When does the finite-range well r²(1 − r)³ first bind in the s wave? Pointwise and averaged bounds

Take H = −∇² − g v(r) (ħ = 1, mass ½) in the continuum in three dimensions, with v(r) = r²(1 − r)³ for r < 1 and v = 0 beyond. Bound states with ℓ = 0 appear at g = g₁, g₂, …. Write the radial function at zero energy as f, and bound g₁ by iterating from f₀ = 1. Compare the start 1 − r²/3, and the case of ℓ = 1.

Bounds are rounded outwards (lower ones down, upper ones up), and Temple's parameter ρ is rounded down. Errors and gaps come from the printed numbers.

Let h = Gf be the bounded solution of −h″ − 2h′/r = v f on r ≤ 1 with h′(1) = −h(1), which joins on to the radial function 1/r outside. G has a positive kernel and eigenvalues 1/gⱼ, so g₁ lies between the extremes of f/Gf for any positive f (Collatz–Wielandt). Put fₙ₊₁ = Gfₙ.

v f₀ = r² − 3r³ + 3r⁴ − r⁵
f₁ = 1/140 − r⁴/20 + r⁵/10 − r⁶/14 + r⁷/56
f₀/f₁ has its minimum 1/(1/140) = 140 at r = 0, and has its maximum 1/(1/280) = 280 at r = 1.
v f₁ = r²/140 − 3r³/140 + 3r⁴/140 − r⁵/140 − r⁶/20 + r⁷/4 − 73r⁸/140 + 163r⁹/280 − 103r¹⁰/280 + r¹¹/8 − r¹²/56
f₂ = 68/1576575 − r⁴/2800 + r⁵/1400 − r⁶/1960 + r⁷/7840 + r⁸/1440 − r⁹/360 + 73r¹⁰/15400 − 163r¹¹/36960 + 103r¹²/43680 − r¹³/1456 + r¹⁴/11760
f₁/f₂ has its minimum (1/140)/(68/1576575) = 45045/272 ≈ 165.61 at r = 0, and has its maximum (1/280)/(521/25225200) = 90090/521 ≈ 172.92 at r = 1. Then f₃ is found in the same way, but not written out.

G is symmetric, so aᵢ₊ⱼ = ∫₀¹ r² v fᵢ fⱼ dr depends only on i + j, and each aₖ/aₖ₊₁ is a Rayleigh quotient above g₁.
a₀ = 1/5 − 1/2 + 3/7 − 1/8 = 1/280 ≈ 0.003571429
a₁ = 521/25225200 ≈ 0.00002065395, a₀/a₁ = 90090/521 ≈ 172.9175
a₂ ≈ 1.2167507×10⁻⁷, a₁/a₂ = 94238480/555171 ≈ 169.7468
a₃ ≈ 7.1791737×10⁻¹⁰, a₂/a₃ ≈ 169.4834
a₄ ≈ 4.2365434×10⁻¹², a₃/a₄ ≈ 169.4583

Temple's inequality needs a number ρ ≤ g₂. Here Tr G = ∫₀¹ r v dr = 1/140 ≈ 0.0071429, so g₁ ≤ a₁/a₂ ≤ 169.8 gives g₂ ≥ 1/(1/140 − 1/169.8) ≥ 797. With ρ = 797, g₁ ≥ (ρaₖ₊₁ − aₖ)/(ρaₖ₊₂ − aₖ₊₁) if the numerator is positive, and k = 0 gives about 0.0128898/0.0000763211. The row for fₙ gives the extremes of fₙ₋₁/fₙ, and then Temple's lower and Rayleigh's upper bound from the unrounded moments up to a₂ₙ, each pair with its relative gap.

iterate | least ratio | greatest | gap/g₁ | Temple | Rayleigh | gap/g₁
f₁ | 140 | 280 | 83% | 168.88 | 169.75 | 0.51%
f₂ | 165.6 | 173.0 | 4.4% | 169.4515 | 169.4583 | 0.0040%
f₃ | 169.02 | 169.75 | 0.43% | 169.455485 | 169.455553 | 0.000040%

A validated node count gives 169.4555244 < g₁ < 169.4555245, and g₂ ≈ 1684. Measured from the middle of that interval, the last step divided the least ratio's error by 8.9 and Rayleigh's by 97. Knowing g₂ ≥ 1684 would raise Temple's bound at f₂ to 169.455473, and cut its error from 0.0024% to 0.000030%.

Starting instead from f₀ = 1 − r²/3:
v f₀ = r² − 3r³ + 8r⁴/3 − r⁶ + r⁷/3
f₁ = 7/1080 − r⁴/20 + r⁵/10 − 4r⁶/63 + r⁸/72 − r⁹/270
f₀/f₁ has an interior minimum just above 153 at r ≈ 0.19, and has its maximum (2/3)/(1/315) = 210 at r = 1.
v f₁ = 7r²/1080 − 7r³/360 + 7r⁴/360 − 7r⁵/1080 − r⁶/20 + r⁷/4 − 647r⁸/1260 + 227r⁹/420 − 697r¹⁰/2520 + 137r¹¹/7560 + 19r¹²/360 − r¹³/40 + r¹⁴/270
f₂ = 419/10810800 − 7r⁴/21600 + 7r⁵/10800 − r⁶/2160 + r⁷/8640 + r⁸/1440 − r⁹/360 + 647r¹⁰/138600 − 227r¹¹/55440 + 697r¹²/393120 − 137r¹³/1375920 − 19r¹⁴/75600 + r¹⁵/9600 − r¹⁶/73440
f₁/f₂ has its minimum (7/1080)/(419/10810800) = 70070/419 ≈ 167.23 at r = 0, and has its maximum (1/315)/(21181/1143542400) = 10890880/63543 ≈ 171.39 at r = 1.
a₀ = 1/5 − 1/2 + 1/3 + 1/8 − 17/81 + 1/30 + 1/33 − 1/108 = 101/35640 ≈ 0.002833895
a₁ = 373/22447854 ≈ 0.00001661629, a₀/a₁ = 1272297/7460 ≈ 170.5492
a₂ ≈ 9.800113×10⁻⁸, a₁/a₂ ≈ 169.5520
So a₁/a₂ gives g₁ ≤ 169.553, an error of 0.058% instead of 0.17%, and f₁/f₂ lies between 167.2 and 171.4, a gap of 2.5% instead of 4.4%.

For ℓ = 1, the radial function is r f, −h″ − 4h′/r = v f with h′(1) = −3h(1), and aᵢ₊ⱼ = ∫₀¹ r⁴ v fᵢ fⱼ dr. From f₀ = 1:
v f₀ = r² − 3r³ + 3r⁴ − r⁵
f₁ = 1/420 − r⁴/28 + 3r⁵/40 − r⁶/18 + r⁷/70
f₀/f₁ has its minimum 1/(1/420) = 420 at r = 0, and has its maximum 1/(1/2520) = 2520 at r = 1.
v f₁ = r²/420 − r³/140 + r⁴/140 − r⁵/420 − r⁶/28 + 51r⁷/280 − 977r⁸/2520 + 53r⁹/120 − 239r¹⁰/840 + 31r¹¹/315 − r¹²/70
f₂ = 151/37837800 − r⁴/11760 + r⁵/5600 − r⁶/7560 + r⁷/29400 + r⁸/2464 − 17r⁹/10080 + 977r¹⁰/327600 − 53r¹¹/18480 + 239r¹²/151200 − 31r¹³/65520 + r¹⁴/16660
f₁/f₂ has its minimum (1/420)/(151/37837800) = 90090/151 ≈ 596.62 at r = 0, and has its maximum (1/2520)/(163/321621300) = 255255/326 ≈ 782.99 at r = 1.
a₀ = 1/7 − 3/8 + 1/3 − 1/10 = 1/840 ≈ 0.001190476
a₁ = 163/107207100 ≈ 1.520422×10⁻⁶, a₀/a₁ = 255255/326 ≈ 782.9908
a₂ ≈ 2.1640544×10⁻⁹, a₁/a₂ ≈ 702.5802
a₃ ≈ 3.1446267×10⁻¹², a₂/a₃ ≈ 688.1753
a₄ ≈ 4.5909519×10⁻¹⁵, a₃/a₄ ≈ 684.9618
Tr G = 1/420 ≈ 0.0023810 and g₁ ≤ a₁/a₂ ≤ 702.6 allow ρ = 1044. Temple's quotient at f₂ is about (1.11894×10⁻⁹)/(1.64833×10⁻¹²), so the moments give 678.8 ≤ g₁ ≤ 685.0, while f₁/f₂ lies between 596 and 783. These gaps are 0.91% and 27% of the node count's g₁ ≈ 683.9.